Two-sided bounds on the three lowest ³P° levels of the two-electron ion with Z = 1.25

Two electrons move in continuous space around a fixed nucleus of charge 1.25. In atomic units,
H = p₁²/2 + p₂²/2 − 1.25/r₁ − 1.25/r₂ + 1/r₁₂.
The ³P° sector has L = 1, odd parity and antisymmetry in the positions of 1 and 2. Its continuum starts at E∞ = −0.78125, the 1s energy of the one-electron ion. Enclose its lowest levels E₁ ≤ E₂ ≤ E₃, relative to the binding energies Bₖ = E∞ − Eₖ.

Bounds and the final ranges are rounded outwards (lower ends down, upper ends up). Gaps, shortfalls and percentages in the text come from the printed numbers, unless stated otherwise.

Dropping the repulsion. Removing the positive term 1/r₁₂ lowers every level and leaves the hydrogenic energies −0.78125/n₁² − 0.78125/n₂², of which those with both particles above 1s lie in the continuum. So E₁ ≥ −0.976563 (1s2p), E₂ ≥ −0.868056 (1s3p), E₃ ≥ −0.830079 (1s4p) and E₄ ≥ −0.812500 (1s5p). These products are antisymmetrized. The radial functions begin 1s ∝ exp(−1.25r), 2p ∝ r exp(−0.625r), 3p ∝ r(1 − (5/24)r) exp(−(5/12)r), 4p ∝ r(1 − 0.3125r + 0.0195r²) exp(−0.3125r) and 5p ∝ r(1 − 0.375r + 0.0375r² − 0.00104r³) exp(−0.25r).

Bazley's projection. Part of the repulsion can be put back: summed over the lowest j of these states, Cauchy–Schwarz gives 1/r₁₂ ≥ Σ |m⟩(D⁻¹)ₘₙ⟨n| with Dₘₙ = ⟨m|r₁₂|n⟩. For 1s2p, 1s3p, 1s4p and 1s5p,
D ≈ [4.31, −1.32, −0.536, −0.319; −1.32, 10.1, −2.97, −1.21; −0.536, −2.97, 18.5, −5.08; −0.319, −1.21, −5.08, 29.2],
D⁻¹ ≈ [0.246, 0.0374, 0.0150, 0.00684; 0.0374, 0.111, 0.0213, 0.00873; 0.0150, 0.0213, 0.0611, 0.0117; 0.00684, 0.00873, 0.0117, 0.0367],
whose diagonal keeps 87%, 85%, 82% and 76% of their mean repulsions 0.282, 0.130, 0.0746 and 0.0482. Adding such a matrix, unrounded, to the j energies and diagonalizing gives the bounds below, for some of the j tried. States left out keep their energies, and are named in brackets where they set a bound.
j | up to | E₁ ≥ | E₂ ≥ | E₃ ≥ | E₄ ≥
1 | 1s2p | −0.868056 (1s3p) | −0.830079 (1s4p) | −0.812500 (1s5p) | −0.802952 (1s6p)
2 | 1s3p | −0.830079 (1s4p) | −0.812500 (1s5p) | −0.802952 (1s6p) | −0.797194 (1s7p)
3 | 1s4p | −0.812500 (1s5p) | −0.802952 (1s6p) | −0.797194 (1s7p) | −0.793458 (1s8p)
4 | 1s5p | −0.802952 (1s6p) | −0.797194 (1s7p) | −0.793458 (1s8p) | −0.790896 (1s9p)
5 | 1s6p | −0.797194 (1s7p) | −0.793458 (1s8p) | −0.790896 (1s9p) | −0.789686
17 | 1s18p | −0.789687 | −0.784910 | −0.783415 (1s19p) | −0.783282
18 | 1s19p | −0.789687 | −0.784910 | −0.783282 | −0.783204 (1s20p)
20 | 1s21p | −0.789687 | −0.784910 | −0.783282 | −0.782865 (1s22p)
22 | 1s23p | −0.789687 | −0.784910 | −0.783282 | −0.782607 (1s24p)
23 | 1s24p | −0.789687 | −0.784910 | −0.783282 | −0.782541
31 | 1s32p | −0.789687 | −0.784910 | −0.783282 | −0.782541

Temple and Lehmann. Take the bound on E₄ as ρ = −0.782541. No level lies between E₃ and ρ, so (H − E₃)(H + 0.782541) ≥ 0. Any ψ with ⟨H⟩ < −0.782541 and variance σ² then gives E₃ ≥ ⟨H⟩ − σ²/(−0.782541 − ⟨H⟩). Temple's bound uses the third Rayleigh–Ritz function, and Lehmann's the function that maximizes the right-hand side, among
ψ = [w₂P(Ω) + w₁P(Ω − 2)] exp(−1.25r₁ − 0.055r₂) + [w₂P(Ω − 2) + w₁P(Ω − 3)] exp(−1.25r₁ − 0.26r₂) + w₂P(Ω − 2) exp(−1.4r₁ − 1.4r₂) − (1 ↔ 2),
where wⱼ = xⱼ + iyⱼ, and each P(n) is any polynomial of degree n in r₁, r₂, r₁₂ (absent for n < 0). For φ = w₂ exp(−1.25r₁ − 0.055r₂), with θᵢ the angle at particle i,
Hφ/φ ≈ −0.78276 − 1.14/r₂ + 1/r₁₂,
[H, r₁₂]φ/φ ≈ −3/r₁₂ + 1.25 cos θ₁ + 0.055 cos θ₂ + w₁/(w₂r₁₂),
so a factor 1 + 0.5r₁₂ cancels φ's pole at r₁₂ = 0. In ψ the exchange term adds a node there, which changes that factor to 1 + 0.25r₁₂. The table gives the Ritz upper bound, that function's variance, the two lower bounds, and the gap from Lehmann to Ritz.
Ω | terms | Ritz | σ² | Temple | Lehmann | gap/B₃ | seconds
1 | 4 | −0.0038 | 0.204 | – | – | – | 0.03
2 | 13 | −0.78316 | 1.01e-5 | −0.800 | −0.78391 | 0.38 | 0.1
3 | 33 | −0.78322 | 5.61e-6 | −0.7915 | −0.78337 | 0.076 | 0.3
4 | 69 | −0.783231 | 8.14e-7 | −0.7845 | −0.783280 | 0.025 | 0.6
5 | 126 | −0.7832316 | 7.49e-8 | −0.78335 | −0.783260 | 0.014 | 2
6 | 209 | −0.7832316 | 5.33e-9 | −0.7832394 | −0.7832352 | 0.0018 | 4
Up to Ω = 1 the Ritz value exceeds −0.782541, so no lower bound is given. Interval arithmetic certifies −0.7832352 ≤ E₃ ≤ −0.7832316, and the upper bound gives the scale B₃ ≈ 0.001982.

A certificate of 10 terms:
ψ = (1 − 0.102r₂ − 0.000565r₁₂ + 0.0031r₂² + 0.0000257r₂r₁₂ − 0.0000267r₂³ − 0.000000245r₂²r₁₂) w₂ exp(−1.25r₁ − 0.055r₂) + (−0.865 − 0.153r₂) w₂ exp(−1.25r₁ − 0.26r₂) + (−0.189r₂) w₂ exp(−1.4r₁ − 1.4r₂) − (1 ↔ 2)
has ⟨H⟩ ≈ −0.782915 and σ² ≈ 1.68e-7. Subtracting 1.68e-7/0.000374 gives E₃ ≥ −0.78337, which is 0.070 B₃ short of the upper bound. Refitting without each term in turn, with unrounded coefficients, multiplies the shortfall by 1.5, 1.9, 1.1, 2.7, 1.1, 4.2, 1.1, 1.4, 1.2, 1.0. With so few terms the bound is still weaker than Bazley's −0.783282.

Where the slack in E₃ is. By quadrature, each range of the larger distance holds these shares of the Ritz function's probability and variance:
max(r₁, r₂) | probability at Ω = 5 | σ² at Ω = 2 | σ² at Ω = 5
below 0.4 | < 0.1% | 0.1% | 3.1%
0.4 to 6 | 0.4% | 80.0% | 71.0%
6 to 90 | 43.2% | 19.5% | 24.1%
90 to 200 | 56.4% | 0.4% | 1.7%
above 200 | < 0.1% | < 0.1% | 0.1%

Level 2. The lower bound on E₃, rounded down, now serves as ρ = −0.78324, with
ψ = [w₂P(Ω) + w₁P(Ω − 2)] exp(−1.25r₁ − 0.074r₂) + w₂P(Ω − 2) exp(−1.4r₁ − 1.4r₂) − (1 ↔ 2). Its first term has Hφ/φ ≈ −0.783988 − 1.102/r₂ + 1/r₁₂.
Ω | terms | Ritz | σ² | Temple | Lehmann | gap/B₂ | seconds
1 | 4 | −0.78466 | 1.43e-5 | −0.795 | −0.7871 | 0.69 | 0.03
2 | 12 | −0.78475 | 2.49e-5 | −0.802 | −0.78531 | 0.16 | 0.06
3 | 28 | −0.784768 | 2.23e-5 | −0.800 | −0.784841 | 0.021 | 0.1
4 | 55 | −0.784779 | 1.28e-5 | −0.7931 | −0.784809 | 0.0085 | 0.3
5 | 96 | −0.784784 | 5.59e-6 | −0.7885 | −0.784807 | 0.0065 | 0.8
6 | 154 | −0.784786 | 2.04e-6 | −0.7862 | −0.784806 | 0.0057 | 2
7 | 232 | −0.784787 | 6.41e-7 | −0.78521 | −0.784805 | 0.0051 | 6
At Ω = 2, by the unrounded values, Lehmann gives up about 5.0e-4 in ⟨H⟩ to cut σ² from 2.49e-5 to 1.06e-6. So −0.784805 ≤ E₂ ≤ −0.784787, and the upper bound gives the scale B₂ ≈ 0.003537.

A certificate of 9 terms:
ψ = (r₂ − 0.17r₁₂ − 0.33r₂² + 0.1r₁r₂ − 0.1r₁r₁₂ + 0.0024r₁₂² + 0.0086r₂³ − 0.003r₁r₂² + 0.003r₁r₂r₁₂) w₂ exp(−1.25r₁ − 0.074r₂) − (1 ↔ 2)
has ⟨H⟩ ≈ −0.7837850 and σ² ≈ 5.776e-7. Subtracting 5.776e-7/0.000545 gives E₂ ≥ −0.784845, which is 0.016 B₂ short of the upper bound. Refitted without each term in turn, the shortfall grows by factors of 1.1, 1.2, 2.8, 1.2, 1.2, 1.3, 9.2, 1.3, 1.3.

What mattered for E₂. With the space at Ω = 5 restricted in one way at a time, the unrounded bounds lie this far from the unrounded Ritz value at Ω = 7, in units of B₂:
restriction | terms | Ritz above | Lehmann below
full space | 96 | 7.3e-4 | 0.0053
without exp(−1.4r₁ − 1.4r₂) | 76 | 0.0048 | 0.0054
no r₁₂ in P | 41 | 0.0049 | 0.016
even powers of r₁₂ in P | 60 | 0.0023 | 0.0059
P linear in r₁₂ | 68 | 7.8e-4 | 0.0054
P quadratic in r₁₂ | 84 | 7.4e-4 | 0.0053
only the factor w₂ | 76 | 8.6e-4 | 0.0054
exact cusps for each factor and exponential | 73 | 0.066 | 0.0054

Level 1. The lower bound on E₂, rounded down, now serves as ρ = −0.78481, with
ψ = [w₂P(Ω) + w₁P(Ω − 2)] exp(−1.25r₁ − 0.32r₂) + w₂P(Ω − 2) exp(−1.4r₁ − 1.4r₂) − (1 ↔ 2). Its first term has Hφ/φ ≈ −0.83245 − 0.61/r₂ + 1/r₁₂.
Ω | terms | Ritz | σ² | Temple | Lehmann | gap/B₁ | seconds
0 | 1 | −0.7733 | 0.00243 | – | – | – | 0.01
1 | 4 | −0.7846 | 4.11e-4 | – | – | – | 0.01
2 | 12 | −0.78794 | 1.69e-4 | −0.842 | −0.802 | 1.8 | 0.05
3 | 28 | −0.78885 | 8.59e-5 | −0.811 | −0.7909 | 0.26 | 0.1
4 | 55 | −0.78914 | 3.60e-5 | −0.7975 | −0.78946 | 0.040 | 0.3
5 | 96 | −0.789230 | 1.25e-5 | −0.7921 | −0.789289 | 0.0074 | 0.7
6 | 154 | −0.789253 | 3.91e-6 | −0.79014 | −0.789266 | 0.0016 | 2
7 | 232 | −0.7892587 | 1.06e-6 | −0.78950 | −0.7892614 | 3.4e-4 | 7
Up to Ω = 1 the Ritz value exceeds −0.78481, so no lower bound is given. At Ω = 2, by the unrounded values, Lehmann gives up about 2.9e-4 in ⟨H⟩ to cut σ² from 1.69e-4 to 3.88e-5. So −0.7892614 ≤ E₁ ≤ −0.7892587, and the upper bound gives the scale B₁ ≈ 0.008009.

A certificate of 8 terms:
ψ = (r₂ + 0.094r₁₂ − 0.12r₂² − 0.057r₁r₂ + 0.057r₁r₁₂ + 0.013r₂³) w₂ exp(−1.25r₁ − 0.32r₂) + (2.6 + 0.82r₁) w₂ exp(−1.4r₁ − 1.4r₂) − (1 ↔ 2)
has ⟨H⟩ ≈ −0.78856 and σ² ≈ 2.66e-5. Subtracting 2.66e-5/0.00375 gives E₁ ≥ −0.7957, which is 0.80 B₁ short of the upper bound. Refitted without each term in turn, the shortfall grows by factors of 4.4, 1.7, 2.2, 1.7, 1.6, 8.5, 1.5, 1.2. With so few terms the bound is still weaker than Bazley's −0.789687.

Uncertified moments of three trial functions for E₁, where a cusp is the mean logarithmic slope of ψ at contact:
function | Ritz, Ω = 2 | Lehmann, Ω = 2 | Ritz, Ω = 7
⟨r₁⟩ = ⟨r₂⟩ | 7.668 | 7.257 | 10.22
⟨r₁₂⟩ | 14.21 | 13.39 | 19.30
⟨1/r₁₂⟩ | 0.08298 | 0.08771 | 0.06547
cusp in r₁ (Kato's value: −1.25) | −1.250 | −1.250 | −1.250

Bazley's slack. At j = 31, with an eigenvector of about 0.681 1s3p − 0.615 1s4p − 0.301 1s2p + 0.25 1s5p + …, the bound E₁ ≥ −0.789687 falls short of the best upper bound by 0.053 B₁. By the unrounded bounds, adding the single state 2s2p recovers 17% of the shortfall, 2s3p 0.63%, 2p3s 3.3%, 2p3d 24%, 3s3p 0.70% and 3p3d 3.5%. These gains needn't add, and these states together recover 49%.

What follows. Far out, the outer electron feels −0.25/r, so B = 0.03125/ν² defines an effective quantum number ν. One unit of energy is about 27.211 eV, and the approximate values come from the lower ends. The last 3 columns show how far each lower bound falls short of the best upper one, divided by that level's scale.
k | Bₖ | ≈ Bₖ in eV | ν | no repulsion | Bazley | Lehmann
1 | 0.0080087 to 0.0080114 | 0.218 | 1.975 to 1.976 | 23 | 0.053 | 3.4e-4
2 | 0.003537 to 0.003555 | 0.0962 | 2.964 to 2.973 | 24 | 0.035 | 0.0051
3 | 0.0019816 to 0.0019852 | 0.0539 | 3.967 to 3.972 | 24 | 0.025 | 0.0018